Weighted clusters for the spin-1/2 Heisenberg model on the square-octagon lattice with centred octagons, J = (0.4, 1, 0.5)

Spins 1/2 sit on the infinite square-octagon lattice with centred octagons. Its 2D cell has five sites (A, B1 to B4), and B4(1,0) is B4 shifted by (1,0) cells. Each cell's 14 bonds form three symmetry classes:
class 1, J₁ = 0.4: B1–B2, B1–B4(1,0), B2–B3(0,1), B3–B4(1,−1) (making squares)
class 2, J₂ = 1: B1–B3, B2–B4 (making dimers)
class 3, J₃ = 0.5: A–B1, A–B1(−1,0), A–B2, A–B2(0,−1), A–B3, A–B3(−1,0), A–B4, A–B4(0,−1) (spokes, making a connected net)
H = Σ J Sᵢ·Sⱼ counts each bond once, with ħ = 1. Bound the ground-state energy per site, e.

Bounds are rounded outwards (lower ones down, upper ones up), and a tiny safety margin can shift even round values. Unless stated otherwise, gaps and percentages come from the printed numbers.

Let c₁, c₂, c₃ be the means of ⟨S·S⟩ over each class. Then e = 0.32 c₁ + 0.4 c₂ + 0.8 c₃. Adding angular momenta shows 2c₁ + c₂ ≥ −5/4 on a three-arm star (B1, B2, B3, B4(1,0)), c₂ + 2c₃ ≥ −3/4 on a triangle (A, B1, B3) and c₁ + 2c₃ ≥ −3/4 on a triangle (A, B1, B2). Multiplying by 8/75, 22/75 and 8/75 and summing gives e ≥ −0.4334.

Any state bounds e from above. These repeat a unit along the given cell vectors, perhaps with commuting or disjoint gates on top, so that interval arithmetic can evaluate them on the infinite lattice.
optimized unit | repeated by | e ≤
ten unentangled spins | (1,1) (1,−1) | −0.2077
ten spins with 28 commuting gates exp(−iθSᶻSᶻ), one a bond, in local axes | (1,1) (1,−1) | −0.3119
two 10-site clusters | (2,0) (0,2) | −0.3145
one 12-site and one 8-site cluster joined by five 4-site gates | (2,−2) (1,1) | −0.3222

For Anderson's cluster bound, spread one cell's total couplings, 1.6 for c₁, 2 for c₂ and 4 for c₃, over the matching terms in a cluster, to make an operator W. Averaged over its symmetry copies, ⟨W⟩ = 5e in the ground state, so e ≥ λ/5 for its lowest eigenvalue λ. The weights can be tuned, and other terms added with weights that cancel over equivalent places, since neither changes that average. These are six of 50 clusters tried with tuned weights, each the best trade-off of bound and simplicity in its size range, except V, picked as a weaker contrast:
I, B1 with its five neighbours: B1, B3, A, A(1,0), B2, B4(1,0)
II, B1 with its five neighbours and two further sites: B1, B3, A, A(1,0), B2, B4(1,0), B4, B2(1,0)
III, B1 with its five neighbours and five further sites: B1, B3, B2, B4(1,0), B3(0,1), A, A(1,0), B4, B2(1,0), A(0,1), A(1,1)
IV, a class-1 square with its eight neighbours: B1, B2, B3(0,1), B4(1,0), A, A(1,0), A(0,1), A(1,1), B3, B4, B1(0,1), B2(1,0)
V, A with its eight neighbours and four further sites: A, B1, B2, B3, B4, B1(−1,0), B2(0,−1), B3(−1,0), B4(0,−1), A(1,0), A(−1,0), A(0,1), A(0,−1)
VI, a class-1 square with its eight neighbours and four further sites: B1, B2, B3(0,1), B4(1,0), B2(1,0), A(1,0), A(1,1), B3, B1(0,1), B4, A, A(0,1), B1(−1,0), B3(−1,1), B1(1,0), B3(1,1)

The table has certified lower bounds on e, with the number of free weights in brackets. The gap is from a row's best bound to the best trial state's energy, relative to that energy's magnitude, 0.3222.
cluster | sites | bonds by class | equal weights | tuned weights | added pair terms | added four-site terms | gap | seconds
I | 6 | 2+1+6 | −0.5285 | −0.3694 (2) | none free | none free | 15% | <0.1
II | 8 | 2+3+8 | −0.4428 | −0.3663 (4) | −0.3662 (5) | −0.3661 (11) | 14% | 0.2
III | 11 | 4+3+14 | −0.3993 | −0.3550 (8) | −0.3526 (19) | not run | 9.4% | 0.6
IV | 12 | 4+4+16 | −0.3826 | −0.3514 (1) | none free | none free | 9.1% | 0.4
V | 13 | 4+4+16 | −0.3706 | −0.3705 (1) | none free | none free | 15% | 0.6
VI | 16 | 8+4+20 | −0.4415 | −0.3481 (6) | −0.3465 (16) | not run | 7.5% | 25
On VI, tuned weights close 78% of the gap from −0.4415 and added pair terms 1.3%. The 12 sites of IV beat the 13 of V by 0.0191.

Number the sites of VI from 1 to 16. Each row's terms share its weight evenly.
for | terms | equal weight | mean in a ground state of that W | tuned weight
c₁ | 1–2, 1–4, 2–3, 3–4 | 0.8 | −0.097 | 1.35
c₁ | 5–15, 5–16, 10–13, 10–14 | 0.8 | −0.194 | 0.25
c₂ | 1–8, 3–9 | 1 | −0.726 | 0.92
c₂ | 2–10, 4–5 | 1 | −0.651 | 1.08
c₃ | 1–6, 1–11, 3–7, 3–12 | 0.8 | 0.043 | 1.17
c₃ | 2–11, 2–12, 4–6, 4–7 | 0.8 | −0.186 | 1.21
c₃ | 5–6, 5–7, 10–11, 10–12 | 0.8 | 0.152 | 0.85
c₃ | 6–8, 7–9, 8–11, 9–12 | 0.8 | −0.051 | 0.67
c₃ | 6–15, 7–16, 11–13, 12–14 | 0.8 | −0.705 | 0.1
Equal weights let c₃ be −0.705 on 6–15 but 0.152 on the equivalent 5–6. Tuning gives these two terms the weights 0.025 and 0.21, and both means become −0.122 in a mixture of the tuned W's lowest states. For total Sᶻ = 0, 1, 2, 3, 4, W's lowest levels are −1.7402, −1.7402, −1.7402, −1.7090, −1.6394, and no other sector goes below the least of them. With these rounded weights, interval Cholesky factorization proves W ≥ −1.7402, so e ≥ −0.3481.

That optimum still tells apart operators that the lattice makes equivalent. Added terms equalize the sets (a) and (b) in turn, each the best of up to four tried, using four of the ten further free weights.
set | added terms | mean just before its turn | weight
(a) | S·S on 1–3 | 0.123 | 0.012
(a) | S·S on 2–4 | 0.113 | −0.066
(a) | S·S on 13–14, 15–16 | 0.244 | 0.054
(b) | S·S on 1–7, 1–12, 3–6, 3–11 | −0.022 | 0.017
(b) | S·S on 2–6, 2–7, 4–11, 4–12 | −0.013 | 0.029
(b) | S·S on 6–16, 7–15, 11–14, 12–13 | −0.048 | −0.046
The nine earlier weights are now 1.231, 0.369, 0.798, 1.202, 1.058, 1.278, 1.006, 0.562, 0.096. With this rounding, W ≥ −1.7331, so e ≥ −0.3467, a gain of 0.0014. With unrounded weights, the two steps bring 89% and 11% of the gain. The table's −0.3465 comes from a separate certificate, with all 16 free weights tuned to seven decimals.

The best lower bound is the table's entry for VI with added pair terms, whose certificate isn't printed. So −0.3465 ≤ e ≤ −0.3222, which is 0.1145 to 0.1388 below the unentangled state's −0.2077. Diagonalizing 20 sites with periods (2,0) (0,2) gives an uncertified −0.3412.
uncertified mean | optimum of cluster VI | best trial state | difference × coefficient in e
c₁ | −0.2165 | −0.1562 | 0.0193
c₂ | −0.4363 | −0.5443 | −0.0432
c₃ | −0.1283 | −0.0682 | 0.0481
The last column adds up to 0.0242, which differs from cluster VI's gap of 0.0243 owing to rounding.

Retuning cluster IV, without added terms, at other values of J₁ gives these bounds, beside its uncertified means:
J₁ | e ≥ | c₁ | c₂ | c₃
−0.2 | −0.3177 | 0.17 | −0.27 | −0.23
0 | −0.3001 | 0.00 | −0.56 | −0.09
0.2 | −0.3189 | −0.17 | −0.48 | −0.12
0.6 | −0.3933 | −0.29 | −0.43 | −0.10
0.8 | −0.4441 | −0.34 | −0.40 | −0.08
1.2 | −0.5669 | −0.42 | −0.32 | −0.05
Used as a trial state at another J₁, the original ground state has energy e + (0.8 c₁)(J₁ − 0.4), which can't be below that row's bound. Since e ≤ −0.3222, J₁ = 0.8 gives c₁ ≥ (−0.4441 + 0.3222)/0.32 ≥ −0.381 and J₁ = 0 gives c₁ ≤ (−0.3001 + 0.3222)/(−0.32) ≤ −0.069.